Raising a lower bound a few Pauli strings at a time: one Ge–Ge σ bond and one Ge–H σ bond of digermane with its H3–Ge1–Ge2–H6 dihedral at 60°, in a state of higher spin

Digermane (Ge₂H₆, SMILES [GeH3][GeH3], with its heavy atoms numbered from the left), with its H3–Ge1–Ge2–H6 dihedral at 60°. Bond lengths in Å: Ge1–Ge2 2.36; Ge2–H6 1.50. We keep 4 electrons in 4 delocalized RHF/def2-SVP orbitals, named by their main parts, and freeze the other 66. Filled in the mean field: 1 = σ(Ge2–H6) + σ(Ge1–Ge2), 2 = σ(Ge2–H6) − σ(Ge1–Ge2). Empty: 3 = σ*(Ge1–Ge2), 4 = σ*(Ge2–H6).

Here we take a higher spin than the mean field has, and keep the same orbitals and geometry.

With 3 up and 1 down electron there are 16 determinants, which fit in 4 qubits. Qubits 1 and 2 say which orbital has no up electron, as 00, 10, 01 or 11 for orbitals 1 to 4, and qubits 3 and 4 say which holds the down electron. In Pauli strings, with rounded coefficients in millihartree and without its constant or any very small terms, H is defined as this sum:
14 X1 + 58 Z1 − 22 X2 + 298 Z2 + 18 X3 − 68 Z3 + 5 X4 − 266 Z4 + 18 X1X2 − 14 X1Z2 − 6 Y1Y2 + 28 Z1X2 + 6 Z1Z2 + 26 X1X3 − 16 X1Z3 + 16 Z1X3 − 15 Z1Z3 − 6 X1X4 − 2 X1Z4 − 6 Z1X4 + 6 X2X3 − 6 X2Z3 + 2 Z2X3 − 21 X2X4 + 3 X2Z4 + 3 Z2X4 − 7 Z2Z4 − 22 X3X4 + 3 X3Z4 + 21 Y3Y4 + 24 Z3X4 + 2 Z3Z4 + 3 X1X2Z3 + 28 X1Z2X3 − 18 X1Z2Z3 − 22 X1Z2X4 + 2 X1Z2Z4 + 28 X1X3Z4 + 17 X1Y3Y4 + 9 X1Z3X4 + 15 X1Z3Z4 + 17 Y1Y2X3 − 17 Y1Y2Z3 − 14 Y1Y2X4 − 9 Z1X2X3 + 9 Z1X2Z3 − 15 Z1Z2X3 + 13 Z1Z2Z3 + 6 Z1X2X4 + 14 Z1Z2X4 − 3 Z1X3X4 + 18 Z1X3Z4 + 17 Z1Y3Y4 + 9 Z1Z3X4 + 13 Z1Z3Z4 + 22 X2X3Z4 + 14 X2Y3Y4 + 6 X2Z3X4 + 14 X2Z3Z4 − 2 Z2X3Z4 + 20 X1X2X3X4 − 3 X1X2Y3Y4 − 22 X1X2Z3X4 + 3 X1X2Z3Z4 + 50 X1Z2X3Z4 + 20 X1Z2Y3Y4 + 16 X1Z2Z3X4 + 27 X1Z2Z3Z4 − 3 Y1Y2X3X4 + 20 Y1Y2X3Z4 + 30 Y1Y2Y3Y4 + 10 Y1Y2Z3X4 + 14 Y1Y2Z3Z4 + 22 Z1X2X3X4 − 16 Z1X2X3Z4 − 10 Z1X2Y3Y4 − 35 Z1X2Z3X4 − 5 Z1X2Z3Z4 − 3 Z1Z2X3X4 − 27 Z1Z2X3Z4 − 14 Z1Z2Y3Y4 − 5 Z1Z2Z3X4 − 18 Z1Z2Z3Z4

E₀ is the lowest eigenvalue of this H. Its energy is linear in the moments, the expectation values of Pauli strings. As H is real, we can take the state to be real, so that strings with an odd number of Y's have moment zero. Minimizing ⟨H⟩ over all values of the moments that meet a chosen set of necessary conditions is a semidefinite program, and gives a lower bound (the moment or sum-of-squares hierarchy, or bootstrap).

The conditions that we impose are:
- Box bounds: every moment is within ±1.
- The square O†O has ⟨O†O⟩ ≥ 0 for every real combination O of the operators in a chosen basis, so that their moment matrix ⟨A†B⟩ is positive semidefinite. The basis can hold 1 and any string on one or two qubits, times i if it has an odd number of Y's. Products follow from X² = Y² = Z² = 1, XY = iZ, YZ = iX and ZX = iY. A moment enters the program when it first appears in H or in a condition, so a larger basis can bring new unknowns. So we test a candidate on the known part of its matrix, leaving out the operators whose products with it are new moments.

This H is small enough to diagonalize, so we do that first. To make a trial state, we take the main kets of the exact lowest state, and optimize and round their amplitudes. This trial state, which we don't normalize, gives an upper bound. Its kets give the qubits in order, with Z = 1 on 0 and Z = −1 on 1.
ψ = 100|1100⟩ + 29|1110⟩ − 8|0100⟩ + 8|0110⟩ − 5|1010⟩ − 5|0011⟩ + 5|1011⟩ + 4|1000⟩ + 4|0010⟩ − 4|1101⟩ − 2|0000⟩ + 2|0001⟩ − 2|1001⟩
Its energy is U ≈ −710.702. By the gap we mean U minus the lower bound, and by a gain or loss a rise or fall of the lower bound. We also use E₀ to judge our progress and decide when to stop.

We start with these operators in the basis:
Basis: 1, Z1, Z2, Z3, Z4
The bound is then −1735.

At each step we look for single operators or small groups that would rule out the current minimizer, and shortlist them, mainly by cheap estimates that use ψ. We try each candidate by solving again, and keep the one that raises the bound most per operator. Those that we show or work through are picked afterwards: the winner, and a sample that favours large gains and violations. Choices are made before rounding, and ties or very near ties are broken arbitrarily. Gains, losses and computed bounds follow from the rounded gaps, so a very small gain or loss shows as zero. Moments, matrix entries, weights and other diagnostics are each rounded from unrounded values, so they can disagree in the last digits, or show as zero when small. Numbers are computed in floating point unless they are called proved. Proved bounds are rounded outwards, and the windows between them come from the printed numbers. By the minimizer we mean the optimal moments, taken near their analytic centre if they aren't unique.

In tables, O combines the new operators, and perhaps some already in the basis, so that its square has a negative average at the minimizer.

Steps 1 to 10, showing only what we keep:
step | gap | add | O | ⟨O†O⟩ | in ψ | gain
1 | 1024 | X1X3 | Z2 + X1X3 + 1 | −3.0 | 1.1 | 76
2 | 948 | Z1X3 | Z1 − Z2 + Z1X3 | −3.0 | 1.0 | 57
3 | 891 | X2Z3, X2X4, iX3Y4 | X2Z3 + X2X4 − 0.8 iX3Y4 − 0.8 | −5.1 | 2.7 | 171
4 | 720 | X1Z3 | Z4 + X1Z3 − 1 | −3.0 | 1.0 | 71
5 | 649 | Z1Z3 | Z2 + Z4 + Z1Z3 | −3.0 | 1.0 | 81
6 | 568 | Z2Z4 | Z2Z4 + 0.7 Z4 + 0.6 X1X3 + 0.6 X1Z3 | −2.1 | 0.87 | 87
7 | 481 | iX2Y4 | X2X4 + 0.8 iX2Y4 + 0.6 X2Z3 | −0.60 | 0.34 | 55
8 | 426 | iX1Y2 | iX1Y2 + 0.8 Z1 − 0.8 Z1X3 | −1.5 | 1.5 | 52
9 | 374 | Z1X4 | Z1X4 + 0.8 Z1 + 0.7 Z3 + 0.7 iX1Y2 | −3.0 | 1.7 | 56
10 | 318 | X2 | X2 + 0.9 iX1Y2 − 0.9 Z1X3 | −2.1 | 2.3 | 34

The dual solution is a certificate: it writes ⟨H⟩ as the bound plus nonnegative terms, such as weighted squares. A term's slack is its value in ψ, so the slacks add up to the gap and show where the bound, or ψ, falls short. In a tight certificate, an operator's square can therefore have a large weight only if the operator nearly annihilates ψ. A certificate's split into squares isn't unique, so squares that we quote in different places can come from different splits.

Step 11. The gap is 283.7. We try 50 candidates, and show 10.
(a) The minimizer has ⟨Z2X3⟩ = −1 (−0.52 in ψ; coefficient 2 in ⟨H⟩, counting every term with this moment), ⟨X3⟩ = −0.32 (0.50 in ψ; coefficient 18 in ⟨H⟩), ⟨Z1Z3⟩ = −0.82 and ⟨Z1Z2Z3⟩ = 0.67. For O = Z3 + 0.9 iZ2Y3 + 0.7 Z1 + 0.6 Z1X3,
⟨O†O⟩ = 2.66 + 1.8⟨Z2X3⟩ + 1.4⟨Z1Z3⟩ − 1.08⟨Z1Z2Z3⟩ + 0.84⟨X3⟩ = 2.66 − 1.80 − 1.15 − 0.72 − 0.27 = −1.28, against 0.10 in ψ.
Adding iZ2Y3 would bring in the new moments ⟨Y2Y3⟩ and ⟨Y2Y3X4⟩, and constrain ⟨Z2X3⟩, whose box-bound term has slack 1. It gains 10.9.
(b) The minimizer has ⟨X1X4⟩ = 1 (0.02 in ψ; coefficient −6 in ⟨H⟩), ⟨Z2⟩ = −0.96 and ⟨X1Z2X4⟩ = 0.24. For O = X1X2 − 0.8 iX1Y2 − 0.8 X2X4,
⟨O†O⟩ = 2.28 + 1.6⟨Z2⟩ − 1.6⟨X1X4⟩ − 1.28⟨X1Z2X4⟩ = 2.28 − 1.54 − 1.60 − 0.31 = −1.17, against 0.68 in ψ.
Adding X1X2 would constrain ⟨X1X4⟩, whose box-bound term has slack 6. It gains 25.2.
Gains from other candidates: X3 → 20.4; X4, X2Z4 and Z2X4 → 68.3; iY1X2 → 7.1; iY2X3 → 9.4; X2Z4 → 24.4; iY2X4 → 22.8; X3Z4 → 18.7; iZ3Y4 → 7.3.
We keep X1X2. To see why X1X2 and iX1Y2 go together, note that X1X2|1100⟩ = iX1Y2|1100⟩. So this ket of ψ is annihilated by X1X2 − iX1Y2. Its square averages to 0.043 in ψ, against 1.0 for X1X2 alone. The new certificate has X1X2 in the square of iX1Y2 − 0.91 X1X2 + 0.22 Z1Z3 − 0.18 X1X3 + …, with weight 42.

Step 12. The gap is 258.5. We try 50 candidates, and show 6.
Terms with most slack, taking at most one from each block: 30(1 + ⟨Y1Y2Y3Y4⟩) has 27; the square of iX3Y4 − 0.88 X1Z3 − 0.86 Z3 + 1.41 + … with weight 11 has 24; 20(1 + ⟨X1Z2Y3Y4⟩) has 20.
The off-diagonal moments that lower the minimizer's energy most, relative to ψ, are ⟨Y1Y2Y3Y4⟩ = −1 (−0.09 in ψ; coefficient 30 in ⟨H⟩), ⟨X1Z2Y3Y4⟩ = −1 (0.01 in ψ; coefficient 20 in ⟨H⟩), ⟨Y1Y2X3Z4⟩ = −1 (−0.05 in ψ; coefficient 20 in ⟨H⟩) and ⟨X1Z2Z3X4⟩ = −1 (−0.01 in ψ; coefficient 16 in ⟨H⟩).
The minimizer has ⟨Z2X3Z4⟩ = 1 (−0.51 in ψ; coefficient −2 in ⟨H⟩), ⟨X1Z4⟩ = 1 (−0.10 in ψ; coefficient −2 in ⟨H⟩), ⟨Z4⟩ = 0.94, ⟨Z2X3⟩ = −1, ⟨X1Z2X3⟩ = −0.35 and ⟨X1Z2X3Z4⟩ = −0.38. For O = Z2Z4 − 0.9 X3 + 0.8 X3Z4 − 0.5 X1Z2,
⟨O†O⟩ = 2.7 − 1.8⟨Z2X3Z4⟩ + 1.6⟨Z2X3⟩ − ⟨X1Z4⟩ − 1.44⟨Z4⟩ + 0.9⟨X1Z2X3⟩ − 0.8⟨X1Z2X3Z4⟩ = 2.70 (diagonal) − 5.76 (cross terms) = −3.06, against 1.5 in ψ.
Adding X3, X1Z2 and X3Z4 would bring in the new moments ⟨X1Y2Y4⟩, ⟨X2X3X4⟩ and ⟨X1X2X3Z4⟩, and constrain ⟨X3Z4⟩, ⟨Z2X3Z4⟩, ⟨Z1X3X4⟩, ⟨X1Z2Z4⟩ and 2 more, whose box-bound terms have slack 5 + 3 + 3 + 2 + 3 = 16. They gain 33.7, and separately they gain 15.9, 9.7 and 14.0.
Other candidates:
add | O | ⟨O†O⟩ | in ψ | gain
X3 | Z2 + X3 − Z2Z4 | −2.9 | 1.0 | 15.9
X2Z4 | X2Z4 − 0.7 X2 − 0.7 iX1Y2 − 0.7 Z1Z3 | −2.6 | 1.1 | 25.5
X3X4 | X3X4 − 0.7 Z1 + 0.7 iX3Y4 | −0.74 | 0.57 | 10.4
X3Z4 | Z2 − Z2Z4 − X3Z4 | −2.9 | 1.0 | 14.0
Z3X4 | Z1X4 − 0.7 iX3Y4 − 0.6 iX2Y4 + 0.6 Z3X4 + 0.4 X1Z3 | −0.37 | 0.60 | 4.2
We keep X2Z4. Note that X2Z4|1100⟩ = X2|1100⟩. So this ket of ψ is annihilated by X2Z4 − X2. Its square averages to 0.027 in ψ, against 1.0 for X2Z4 alone. The new certificate has X2Z4 in the square of X2Z4 − 0.67 X2 − 0.61 Z1X3 − 0.57 X2X4 + …, with weight 13, and its cross terms with X2Z4 supply all of the coefficient −16 of ⟨Z1X2X3Z4⟩ in ⟨H⟩.

Step 13. The gap is 233.0. We try 50 candidates, and show 8.
The minimizer has ⟨Z1X2Z4⟩ = −0.60 (−0.04 in ψ; coefficient 0 in ⟨H⟩), ⟨X1Z2X3Z4⟩ = −0.46 (−0.10 in ψ; coefficient 50 in ⟨H⟩), ⟨Z2⟩ = −0.94, ⟨X1X3Z4⟩ = 0.19 and ⟨Y1Y2X3⟩ = −0.18. For O = Z2Z4 + 0.7 Z4 + 0.6 iZ1Y2 + 0.4 X1X3,
⟨O†O⟩ = 2.01 + 1.4⟨Z2⟩ + 1.2⟨Z1X2Z4⟩ + 0.8⟨X1Z2X3Z4⟩ + 0.56⟨X1X3Z4⟩ + 0.48⟨Y1Y2X3⟩ = 2.01 − 1.32 − 0.72 − 0.37 + 0.11 − 0.09 = −0.38, against 0.55 in ψ.
Adding iZ1Y2 would bring in the new moment ⟨Z1Y2X3Y4⟩. It gains 11.2.
Other candidates:
add | O | ⟨O†O⟩ | in ψ | gain
Y1Y2, Z3Z4 | Z3Z4 + 0.8 Y1Y2 − 0.7 Z3 | −0.93 | 0.77 | 20.1
iY1Z3 | iY1Z3 + 0.9 Z1X4 − 0.6 X1Z3 + 0.4 X2X4 | −0.80 | 1.1 | 19.6
iY1Z4 | X1X2 − 0.8 iX1Y2 − 0.6 iY1Z4 + 0.3 X1X3 | −0.37 | 0.24 | 21.5
iY1Z4, iY2Z3 | iY2Z3 + 0.7 iY1Z4 − 0.7 X2Z3 | −0.73 | 0.69 | 36.6
Z2X3 | Z4 − Z2X3 − 1 | −2.9 | 1.0 | 15.3
Z2X4 | Z2X4 − 0.6 Z1X3 − 0.6 Z1Z3 + 0.6 iX3Y4 | −1.6 | 2.8 | 19.1
Z3X4 | Z1X4 − 0.8 iX3Y4 − 0.6 iX2Y4 + 0.6 Z3X4 + 0.5 X1Z3 | −0.24 | 0.72 | 3.7
We keep iY1Z4. Note that iY1Z4|1100⟩ = X1Z3|1100⟩. So this ket of ψ is annihilated by iY1Z4 − X1Z3. Its square averages to 0.35 in ψ, against 1.0 for iY1Z4 alone. The new certificate has iY1Z4 in the square of Z2Z4 + 0.82 X1X2 − 0.75 iX1Y2 − 0.66 iY1Z4 + 0.52 X1Z3 + …, with weight 27.

Step 14. The gap is 211.5. We try 50 candidates, and show 8.
The minimizer has ⟨Z2X3Z4⟩ = 1 (−0.51 in ψ; coefficient −2 in ⟨H⟩), ⟨Z2X3⟩ = −1 (−0.52 in ψ; coefficient 2 in ⟨H⟩) and ⟨Z4⟩ = 0.94. For O = Z4 − Z2X3 − 1,
⟨O†O⟩ = 3 − 2⟨Z2X3Z4⟩ − 2⟨Z4⟩ + 2⟨Z2X3⟩ = 3.00 − 2.00 − 1.88 − 2.00 = −2.88, against 1.0 in ψ.
Adding Z2X3 would bring in the new moments ⟨Y2Y3⟩ and ⟨Y2X3Y4⟩, and constrain ⟨X3Z4⟩, ⟨Z1Z2X3X4⟩, ⟨Z2X3Z4⟩ and ⟨Z2X3⟩, whose box-bound terms have slack 5 + 3 + 3 + 1 = 12. It gains 11.8.
Other candidates:
add | O | ⟨O†O⟩ | in ψ | gain
iY2 | iY2 − 0.8 X2X4 − 0.7 X2 | −1.0 | 0.77 | 5.2
X3 | Z2 + X3 − Z2Z4 | −2.9 | 1.0 | 15.8
iY2X3 | X2 − iY2X3 − X2Z4 | −2.9 | 1.0 | 16.6
iY2Z3 | iY2Z3 + 0.7 iY1Z4 − 0.7 X2Z3 | −0.72 | 0.69 | 15.1
Z2X4 | Z2X4 − 0.7 Z1Z3 + 0.7 iX3Y4 − 0.5 Z1X3 | −1.9 | 3.1 | 17.0
iY3X4 | iY3X4 − 0.7 X1X3 − 0.7 Z1Z3 | −0.88 | 1.8 | 11.9
Y3Y4 | X1X2 − 0.7 iX1Y2 − 0.7 Y3Y4 | −0.72 | 0.47 | 8.0
We keep Z2X4. Note that Z2X4|1100⟩ = Z1X4|1100⟩. So this ket of ψ is annihilated by Z2X4 − Z1X4. Its square averages to 0.071 in ψ, against 1.0 for Z2X4 alone. The new certificate has Z2X4 in the square of X2X4 + 0.88 iX2Y4 − 0.86 Z2X4 + 0.41 Z1X4 + 0.25 Z1Z3 + …, with weight 12, and its cross terms with Z2X4 supply all of the coefficient −5 of ⟨Z1Z2Z3X4⟩ in ⟨H⟩.

Step 15. The gap is 194.5. We try 50 candidates, and show 12.
(a) The minimizer has ⟨X1Z3X4⟩ = −1 (0.00 in ψ; coefficient 9 in ⟨H⟩), ⟨X1Z2Z3X4⟩ = −0.83 (−0.01 in ψ; coefficient 16 in ⟨H⟩) and ⟨Z2⟩ = −0.92. For O = X4 + X1Z3 + 0.9 Z2X4,
⟨O†O⟩ = 2.81 + 2⟨X1Z3X4⟩ + 1.8⟨Z2⟩ + 1.8⟨X1Z2Z3X4⟩ = 2.81 − 2.00 − 1.66 − 1.49 = −2.34, against 1.0 in ψ.
Adding X4 would bring in the new moments ⟨Y1Y4⟩ and ⟨X1X3X4⟩, and constrain ⟨X1Z3X4⟩, ⟨X3Z4⟩ and ⟨Z1X3X4⟩, whose box-bound terms have slack 9 + 5 + 3 = 17. It gains 22.1.
(b) The minimizer has ⟨Z1Z2Y3Y4⟩ = 1 (−0.02 in ψ; coefficient −14 in ⟨H⟩), ⟨Z2X3⟩ = −1 (−0.52 in ψ; coefficient 2 in ⟨H⟩), ⟨Z4⟩ = 0.95 and ⟨Z2X3Z4⟩ = −0.03. For O = iZ2Y4 − 0.6 iZ1Y3 + 0.6 iX3Y4 + 0.5 Z2X4,
⟨O†O⟩ = 1.97 − 1.2⟨Z1Z2Y3Y4⟩ + 1.2⟨Z2X3⟩ − ⟨Z4⟩ − 0.6⟨Z2X3Z4⟩ = 1.97 − 1.20 − 1.20 − 0.95 + 0.02 = −1.36, against 0.69 in ψ.
Adding iZ1Y3 and iZ2Y4 would bring in the new moments ⟨X1Y2Y4⟩, ⟨Y1X2Y3⟩ and ⟨Y2Z3Y4⟩, and constrain ⟨Z1Z2Y3Y4⟩, ⟨Z1X2Y3Y4⟩ and ⟨Z2X3⟩, whose box-bound terms have slack 14 + 9 + 1 = 24. They gain 40.8, and separately they gain 17.0 and 12.1.
Gains from other candidates: X3 → 15.8; X1Z2 → 6.2; iZ1Y2 → 1.6; iY1Z3 → 15.3; iZ1Y3 → 17.0; Y1Y4 → 1.8; iY2X4 → 3.1; X3X4 → 13.1; iY3X4 → 11.8; Y3Y4 → 9.2.
We keep X4. Note that X4|1100⟩ = −Z2X4|1100⟩. So this ket of ψ is annihilated by X4 + Z2X4. Its square averages to 0.043 in ψ, against 1.0 for X4 alone. The new certificate has X4 in the square of X4 − 0.98 X2 + 0.96 X2Z4 + 0.85 Z2X4 + …, with weight 18.

Step 16. The gap is 172.4. We try 51 candidates, and show 8.
(a) The minimizer has ⟨Z2X3Z4⟩ = 0.27 (−0.51 in ψ; coefficient −2 in ⟨H⟩), ⟨Z2X3⟩ = −1 (−0.52 in ψ; coefficient 2 in ⟨H⟩) and ⟨Z4⟩ = 0.95. For O = X2 − 0.8 iY2X3 − 0.8 X2Z4,
⟨O†O⟩ = 2.28 + 1.6⟨Z2X3⟩ − 1.6⟨Z4⟩ − 1.28⟨Z2X3Z4⟩ = 2.28 − 1.60 − 1.52 − 0.35 = −1.19, against 0.53 in ψ.
Adding iY2X3 would bring in the new moments ⟨Y2Y3⟩, ⟨X1Y2Y3⟩ and ⟨Z1Y2Y3⟩, and constrain ⟨Y1Y2X3Z4⟩ and ⟨Z2X3⟩, whose box-bound terms have slack 19 + 1 = 20. It gains 17.4.
(b) The minimizer has ⟨Z1X2Y3Y4⟩ = 1 (0.09 in ψ; coefficient −10 in ⟨H⟩). For O = iX2Y4 − 0.7 iZ1Y3 + 0.7 X2X4,
⟨O†O⟩ = 1.98 − 1.4⟨Z1X2Y3Y4⟩ − 1.4⟨Z4⟩ = 1.98 − 1.40 − 1.33 = −0.75, against 0.47 in ψ.
Adding iZ1Y3 would bring in the new moment ⟨Y1X2Y3⟩, and constrain ⟨Z1X2Y3Y4⟩, whose box-bound term has slack 9. It gains 16.1.
Gains from other candidates: X1 → 6.3; iY2 → 4.1; X3 → 9.2; iY1X3 and iY2Z4 → 31.3; iX2Y3 → 1.0; iY2Z3 → 14.8.
We keep iY2X3. The new certificate has iY2X3 in the square of X1X2 − 0.92 iX1Y2 − 0.55 iY2X3 − 0.54 iY1Z4 + …, with weight 33, and its cross terms with iY2X3 supply all of the coefficient 20 of ⟨Y1Y2X3Z4⟩ in ⟨H⟩.

Step 17. The gap is 155.0. We try 49 candidates.
Terms with most slack: 30(1 + ⟨Y1Y2Y3Y4⟩) has 27; the square of X1X2 − 0.96 iX1Y2 + 0.64 Z1X3 − 0.54 iY2X3 + … with weight 26 has 24; 20(1 + ⟨X1Z2Y3Y4⟩) has 20.
Off the diagonal, the energy is lowered most by ⟨Y1Y2Y3Y4⟩ = −1 (−0.09 in ψ; coefficient 30 in ⟨H⟩), ⟨X1Z2Y3Y4⟩ = −1 (0.01 in ψ; coefficient 20 in ⟨H⟩) and ⟨Y1Y2Z3Z4⟩ = −1 (0.06 in ψ; coefficient 14 in ⟨H⟩).
As a check, we then solve for each operator not yet in the basis, with these gains: X1 → 8.0; iY1 → 9.2; iY2 → 5.2; X3 → 6.7; iY3 → 8.3; iY4 → 3.4; X1Z2 → 3.6; iY1X2 → 4.1; Y1Y2 → 4.4; iY1Z2 → 8.9; Z1X2 → 6.4; iZ1Y2 → 3.3; Z1Z2 → 8.4; iX1Y3 → 10.4; iY1X3 → 8.4; Y1Y3 → 2.0; iY1Z3 → 8.1; iZ1Y3 → 13.6; X1X4 → 2.2; iX1Y4 → 1.4; X1Z4 → 9.1; iY1X4 → 4.8; Y1Y4 → 0.7; iZ1Y4 → 2.7; Z1Z4 → 3.7; X2X3 → 20.1; iX2Y3 → 1.5; Y2Y3 → 6.6; iY2Z3 → 19.3; Z2X3 → 9.2; iZ2Y3 → 10.8; Z2Z3 → 5.5; iY2X4 → 2.7; Y2Y4 → 0.2; iY2Z4 → 7.2; iZ2Y4 → 2.7; X3X4 → 9.1; X3Z4 → 4.2; iY3X4 → 3.6; Y3Y4 → 8.2; iY3Z4 → 4.6; Z3X4 → 3.0; iZ3Y4 → 2.4; Z3Z4 → 1.6.
The best of these is also the best of our candidates. We keep X2X3. The new certificate has X2X3 in the square of X2X3 − 0.98 iY2X3 − 0.41 iX1Y2 − 0.57 + …, with weight 31, and its cross terms with X2X3 supply 26 of the coefficient 28 of ⟨X1Z2X3⟩ in ⟨H⟩.

Step 18. The gap is 134.9. We try 48 candidates, and show 9.
add | O | ⟨O†O⟩ | in ψ | gain
iY3 | Z1X3 − 0.9 iY3 − 0.8 Z2 − 0.7 Z3 − 0.7 Z1Z3 + 0.6 Z1 | −0.61 | 0.13 | 11.0
Y1Y3 | Y1Y3 − 0.8 X1X3 + 0.8 Z1Z3 + 0.6 X1Z3 + 0.6 Z1X3 + 1 | −0.079 | 0.041 | 0.3
iZ1Y3 | iX2Y4 − 0.7 iZ1Y3 + 0.7 X2X4 | −0.76 | 0.47 | 16.3
iZ1Y3, iZ2Y4 | iZ1Y3 − 0.6 iX2Y4 − 0.6 iZ2Y4 + 0.5 Z1X3 | −1.2 | 1.1 | 32.6
iY1X4, iY2Z3 | iY2Z3 + 0.6 iY1X4 + 0.6 iY1Z4 − 0.6 X2Z3 | −1.4 | 0.89 | 31.8
iY2Z3 | iY2Z3 + 0.7 iY1Z4 − 0.7 X2Z3 | −0.73 | 0.69 | 17.2
Z2X3 | Z1 − Z2 + Z1X3 − Z2X3 | −1.0 | 0.01 | 6.8
iZ2Y4 | Z2X4 + 0.8 iZ2Y4 + 0.6 X1Z3 | −0.30 | 0.41 | 3.5
Y3Y4 | X1X2 − 0.7 iX1Y2 − 0.7 Y3Y4 | −0.73 | 0.47 | 10.0
We keep iY2Z3.

Step 19. The gap is 117.7. We try 47 candidates, and show 10.
(a) The minimizer has ⟨Z1Z2Y3Y4⟩ = 1 (−0.02 in ψ; coefficient −14 in ⟨H⟩) and ⟨Z4⟩ = 0.95. For O = iZ1Y4 + 0.7 Z1X4 − 0.7 iZ2Y3,
⟨O†O⟩ = 1.98 − 1.4⟨Z4⟩ − 1.4⟨Z1Z2Y3Y4⟩ = 1.98 − 1.33 − 1.40 = −0.75, against 0.63 in ψ.
Adding iZ1Y4 and iZ2Y3 would bring in 7 new moments, and constrain ⟨Z1Z2Y3Y4⟩, whose box-bound term has slack 14. They gain 25.1, and separately they gain 1.8 and 9.9.
(b) The minimizer has ⟨Z1X2Y3Y4⟩ = 1 (0.09 in ψ; coefficient −10 in ⟨H⟩). For O = iX2Y4 − 0.7 iZ1Y3 + 0.7 X2X4,
⟨O†O⟩ = 1.98 − 1.4⟨Z1X2Y3Y4⟩ − 1.4⟨Z4⟩ = 1.98 − 1.40 − 1.33 = −0.75, against 0.47 in ψ.
Adding iZ1Y3 would bring in the new moment ⟨Y1X2Y3⟩, and constrain ⟨Z1X2Y3Y4⟩, whose box-bound term has slack 9. It gains 19.0.
Gains from other candidates: X1 → 7.0; iY3 → 10.9; iY1Z2 → 6.8; iZ1Y3 and iZ2Y4 → 36.1; iY1X4 → 14.6; Z2Z3 → 4.5; X3Z4 → 7.1; Z3X4 → 3.5.
We keep iZ1Y3.

Steps 20 to 25, showing only what we keep:
step | gap | add | O | ⟨O†O⟩ | in ψ | gain
20 | 98.7 | iX1Y3, iZ2Y4 | iZ2Y4 + 0.6 iX1Y3 − 0.6 iZ1Y3 + 0.6 Z2X4 | −1.5 | 0.93 | 41.8
21 | 56.9 | Y1Y3, Y2Y4 | Y2Y4 + 0.7 Y1Y3 + 0.7 iX2Y4 | −0.75 | 0.48 | 27.6
22 | 29.26 | iY1X4 | iY1X4 − 0.7 iY2X3 + 0.7 iY2Z3 | −0.82 | 1.8 | 12.46
23 | 16.80 | Y1Y4 | Y1Y4 − 0.9 iY1X4 − 0.8 Z1X3 − 0.8 iZ1Y3 + 0.5 Z2 | −0.35 | 0.066 | 7.05
24 | 9.75 | iY2 | iY2 − 0.9 iY1X4 + 0.9 Y1Y4 − 0.5 X2 − 0.5 X2Z4 | −0.12 | 0.055 | 3.90
25 | 5.85 | iZ2Y3 | Z3 + Z1Z3 − Z2X4 − iZ2Y4 + 0.9 iZ1Y3 − 0.9 iZ2Y3 | −0.13 | 0.047 | 1.97

With 29 operators added, the bound is −714.58 and the gap is 3.88. We stop here to keep the program small.

Putting every allowed operator into the basis would leave a gap of 0.379.

To see which of the first 18 choices still matter, we take each out of the final basis in turn:
operators | gain when added | loss if removed now
X1X3 | 76 | 75.0
Z1X3 | 57 | 36.2
X2Z3, X2X4, iX3Y4 | 171 | 99.9
X1Z3 | 71 | 78.5
Z1Z3 | 81 | 25.20
Z2Z4 | 87 | 108.2
iX2Y4 | 55 | 40.5
iX1Y2 | 52 | 27.8
Z1X4 | 56 | 2.55
X2 | 34 | 2.02
X1X2 | 25.2 | 6.19
X2Z4 | 25.5 | 25.47
iY1Z4 | 21.5 | 41.8
Z2X4 | 17.0 | 25.63
X4 | 22.1 | 3.24
iY2X3 | 17.4 | 25.14
X2X3 | 20.1 | 10.35
iY2Z3 | 17.2 | 26.06

The sum-of-squares certificate for the conditions that we chose, rounded to rational numbers and verified in exact arithmetic, proves E₀ ≥ −714.59. These are some of its main squares:
weight | operator | slack
134 | iX2Y4 + 0.67 X2X4 + 0.37 Y2Y4 − 0.24 X2 + … | 1.30
59 | Z2Z4 + 0.43 X1X3 + 0.38 Z4 − 0.37 iY1Z4 + … | 0.88
28 | iY2X3 − 0.97 X2X3 + 0.41 iY1Z4 − 0.41 Z2X4 + … | 0.39
21 | X4 − 0.73 iY2 + 0.57 iY1X4 + 0.55 X2Z4 + … | 0.66
14 | iZ2Y4 + 0.85 Z2X4 − 0.64 Z3 + 0.47 + … | 0.23
12 | X2X4 − 0.99 Y2Y4 + 0.65 iX1Y2 − 0.61 Y1Y3 + … | 0.17

With the trial state, we have proved −714.59 ≤ E₀ ≤ −710.70, a window of 3.89. Our earlier diagonalization gave E₀ ≈ −711.08, so the lower bound is off by 3.51 and the upper by 0.38.